A separable force with a repulsive part

(a) An s wave u(r), with u(0) = 0, has the energy ∫u′² − g(∫Au)² + h(∫Bu)², where A = e^(−r/2) + e^(−r), B = e^(−2r), g = 4 and h = 6. Enclose its lowest energy E₀.
(b) As in (a), with g = 12.

Bounds are rounded outwards (lower ones down, upper ones up), and the test's values are rounded towards 1. Gaps and percentages come from the rounded numbers as printed.

(a) Dropping both positive terms, E₀ ≥ −g∫A² = −4(1 + 2/3 + 2/3 + 1/2) = −34/3. To keep the kinetic energy, let [·, ·] be the form of the inverse of κ² − d²/dr², so that [e^(−ar), e^(−br)] = 1/((a + b)(a + κ)(b + κ)). By Cauchy–Schwarz, E₀ ≥ −κ² exactly when g([A, A] − [A, B]²/(1/h + [B, B])) ≤ 1.

Without the repulsion, κ = 3 passes, as g[A, A] = 4(4/49 + 1/21 + 1/21 + 1/32) = 979/1176 ≤ 1. So E₀ ≥ −9.

At κ = 8/3, [A, A] = 36/361 + 12/209 + 12/209 + 9/242 = 21993/87362, [A, B] = 18/665 + 3/154 = 681/14630 and [B, B] = 9/784. The test gives 4(21993/87362 − (681/14630)²/(419/2352)) ≤ 0.959, so E₀ ≥ −64/9.

At κ = 5/2, [A, A] = 1/9 + 4/63 + 4/63 + 2/49 = 41/147, [A, B] = 4/135 + 4/189 = 16/315 and [B, B] = 1/81. The test gives 4(41/147 − (16/315)²/(29/162)) ≥ 1.057, so E₀ < −25/4.

So −7.12 ≤ E₀ ≤ −6.25, a gap of 13% of the binding energy. Numerically (uncertified) E₀ ≈ −6.729. On the same scale the lower bounds −11.34, −9.00 and −7.12 miss it by 69%, 34% and 5.8%, and the upper by 7.1%.

(b) Dropping both positive terms, E₀ ≥ −g∫A² = −12(1 + 2/3 + 2/3 + 1/2) = −34.

Without the repulsion, κ = 11/2 passes, as g[A, A] = 12(1/36 + 2/117 + 2/117 + 2/169) = 449/507 ≤ 1. So E₀ ≥ −121/4.

At κ = 16/3, [A, A] = 36/1225 + 12/665 + 12/665 + 9/722 = 68937/884450, [A, B] = 18/1925 + 3/418 = 1209/73150 and [B, B] = 9/1936. The test gives 12(68937/884450 − (1209/73150)²/(995/5808)) ≤ 0.917, so E₀ ≥ −256/9.

At κ = 5, [A, A] = 4/121 + 2/99 + 2/99 + 1/72 = 761/8712, [A, B] = 4/385 + 1/126 = 127/6930 and [B, B] = 1/196. The test gives 12(761/8712 − (127/6930)²/(101/588)) ≥ 1.024, so E₀ < −25.

So −28.5 ≤ E₀ ≤ −25.0, a gap of 14% of the binding energy. Numerically (uncertified) E₀ ≈ −25.72. On the same scale the lower bounds −34.0, −30.3 and −28.5 miss it by 32%, 18% and 11%, and the upper by 2.8%.